A trapped particle with a non-parabolic dispersion

(a) A particle in three dimensions has the energy K + r², with ħ = 1 and K = 4p² − 2/(1 + p²) + 10/(1 + p²)², where p is the size of its momentum. Enclose its lowest level, written E₀.
(b) Enclose its lowest level with angular momentum ℓ = 1, written E₀. The rest is as in (a).

Bounds are rounded outwards (lower ones down, upper ones up). Gaps and percentages come from the rounded numbers as printed.

(a) In momentum space the trap acts as the kinetic energy and K as the potential. Renaming p as r gives H = −∇² + V. Here V = 4r² − 2/(1 + r²) + 10/(1 + r²)². The ground state has no node, so work among radial states. Here ∇²ψ = ψ″ + 2ψ′/r, with weight r². Put y = 1/(1 + r²) ∈ (0, 1], so that y′ = −2ry², r² = 1/y − 1 and V = 4/y − 4 − 2y + 10y².

For real W(r), integrating ‖ψ′ + Wψ‖² by parts gives H = A†A + U, with A = d/dr + W and U = V + div W − W², where div W = W′ + 2W/r. As A†A ≥ 0, E₀ ≥ inf U, and a number lies under U if the difference can be written with no negative term.

With W = ar, U = (4 − a²)/y + a² + 3a − 4 − 2y + 10y², and inf U is largest near a = 1.45. For W = 3r/2,
  div W = 9/2 and W² = 9/(4y) − 9/4
  U = 7/(4y) + 11/4 − 2y + 10y²
  y(U − 309/40) = 7/4 − 199y/40 − 2y² + 10y³ = 10y(y − 9/20)² + 7(y − 1/2)² ≥ 0
so E₀ ≥ 309/40 > 7.72.

With W = r(a + by²), U = (4 − a²)/y + a² + 3a − 4 − (2ab + 2)y + (2ab − b + 10)y² + (4b − b²)y³ + b²y⁴, and inf U is largest near a = 1.76 and b = −1.59. For W = r(53/30 − 8y²/5),
  div W = 53/10 + 8y²/5 − 32y³/5 and W² = 2809/(900y) − 2809/900 − 424y/75 + 424y²/75 + 64y³/25 − 64y⁴/25
  U = 791/(900y) + 3979/900 + 274y/75 + 446y²/75 − 224y³/25 + 64y⁴/25
  y(U − 17/2) = 791/900 − 3671y/900 + 274y²/75 + 446y³/75 − 224y⁴/25 + 64y⁵/25 = (1 − y)[(y − 1/2)²[y(96/25 − 64y/25) + 22/75] + (116/25)(y − 5/12)²] ≥ 0
so E₀ ≥ 17/2 = 8.5.

Upper bound. The mean energy of any trial state is at least E₀. The state ψ = y^a has ⟨yⁿ⁺¹⟩/⟨yⁿ⟩ = (4a + 2n − 3)/(2(2a + n)), and kinetic energy 3a(4a − 3)/(2(2a + 1)). So ⟨H⟩ = 3a(4a − 3)/(2(2a + 1)) + 8(2a − 1)/(4a − 5) − 4 − (4a − 3)/(2a) + 5(4a − 1)(4a − 3)/(4a(2a + 1)), which has a minimum near a = 2.08, and a = 2 gives E₀ ≤ 3 + 8 − 4 − 5/4 + 35/8 = 81/8 < 10.13.

A more flexible state does better. Take ψ = (1 − 5y/6)φ with φ = y^(5/2), so that ψ′/φ = r(35y²/6 − 5y). Averaging over the normalized φ², ⟨yⁿ⁺¹⟩/⟨yⁿ⟩ = (2n + 7)/(2(n + 5)), so ⟨1/y⟩ = 8/5, ⟨y⟩ = 7/10, ⟨y²⟩ = 21/40, ⟨y³⟩ = 33/80 and ⟨y⁴⟩ = 429/1280. Then
  norm = ⟨1 − 5y/3 + 25y²/36⟩ = 1 − 7/6 + 35/96 = 19/96
  kinetic = ⟨25y − 250y²/3 + 3325y³/36 − 1225y⁴/36⟩ = 35/2 − 175/4 + 7315/192 − 35035/3072 = 455/1024
  potential = ⟨4/y − 32/3 + 67y/9 + 95y²/9 − 325y³/18 + 125y⁴/18⟩ = 32/5 − 32/3 + 469/90 + 133/24 − 715/96 + 3575/1536 = 6293/4608
and E₀ ≤ (455/1024 + 6293/4608)/(19/96) = 16681/1824 < 9.15.

So 8.50 ≤ E₀ ≤ 9.15, a gap of 18% of the zero-point energy (3.58). Numerically (uncertified) E₀ ≈ 8.637. On the same scale the lower bounds 7.72 and 8.50 miss it by 26% and 3.8%, and the upper bounds 10.13 and 9.15 by 42% and 14%.

(b) Here V = 4r² − 2/(1 + r²) + 10/(1 + r²)². Writing ψ = rYf(r), with Y a spherical harmonic, makes f a radial function in 5 dimensions, with ∇²f = f″ + 4f′/r and weight r⁴.

For real W(r), integrating ‖f′ + Wf‖² by parts gives H = A†A + U, with A = d/dr + W and U = V + div W − W², where div W = W′ + 4W/r.

With W = ar, U = (4 − a²)/y + a² + 5a − 4 − 2y + 10y², and inf U is largest near a = 1.72. For W = 5r/3,
  div W = 25/3 and W² = 25/(9y) − 25/9
  U = 11/(9y) + 64/9 − 2y + 10y²
  y(U − 87/8) = 11/9 − 271y/72 − 2y² + 10y³ = 10y(y − 5/12)² + (99/16)(y − 4/9)² + 7y²/48 ≥ 0
so E₀ ≥ 87/8 > 10.87.

Upper bound. The state f = y^a has ⟨yⁿ⁺¹⟩/⟨yⁿ⟩ = (4a + 2n − 5)/(2(2a + n)), and kinetic energy 5a(4a − 5)/(2(2a + 1)). So ⟨H⟩ = 5a(4a − 5)/(2(2a + 1)) + 8(2a − 1)/(4a − 7) − 4 − (4a − 5)/(2a) + 5(4a − 5)(4a − 3)/(4a(2a + 1)), which has a minimum near a = 2.67, and a = 3 gives E₀ ≤ 15/2 + 8 − 4 − 7/6 + 15/4 = 169/12 < 14.09.

A more flexible state does better. Take f = (1 − y)φ with φ = y³, so that f′/φ = r(8y² − 6y). Averaging over the normalized φ², ⟨yⁿ⁺¹⟩/⟨yⁿ⟩ = (2n + 7)/(2(n + 6)), so ⟨1/y⟩ = 2, ⟨y⟩ = 7/12, ⟨y²⟩ = 3/8, ⟨y³⟩ = 33/128 and ⟨y⁴⟩ = 143/768. Then
  norm = ⟨1 − 2y + y²⟩ = 1 − 7/6 + 3/8 = 5/24
  kinetic = ⟨36y − 132y² + 160y³ − 64y⁴⟩ = 21 − 99/2 + 165/4 − 143/12 = 5/6
  potential = ⟨4/y − 12 + 10y + 10y² − 22y³ + 10y⁴⟩ = 8 − 12 + 35/6 + 15/4 − 363/64 + 715/384 = 227/128
and E₀ ≤ (5/6 + 227/128)/(5/24) = 1001/80 < 12.52.

So 10.87 ≤ E₀ ≤ 12.52, a gap of 26% of the height above the bottom of the well (6.47). Numerically (uncertified) E₀ ≈ 11.524. On the same scale the lower bound misses it by 10%, and the upper bounds 14.09 and 12.52 by 40% and 15%.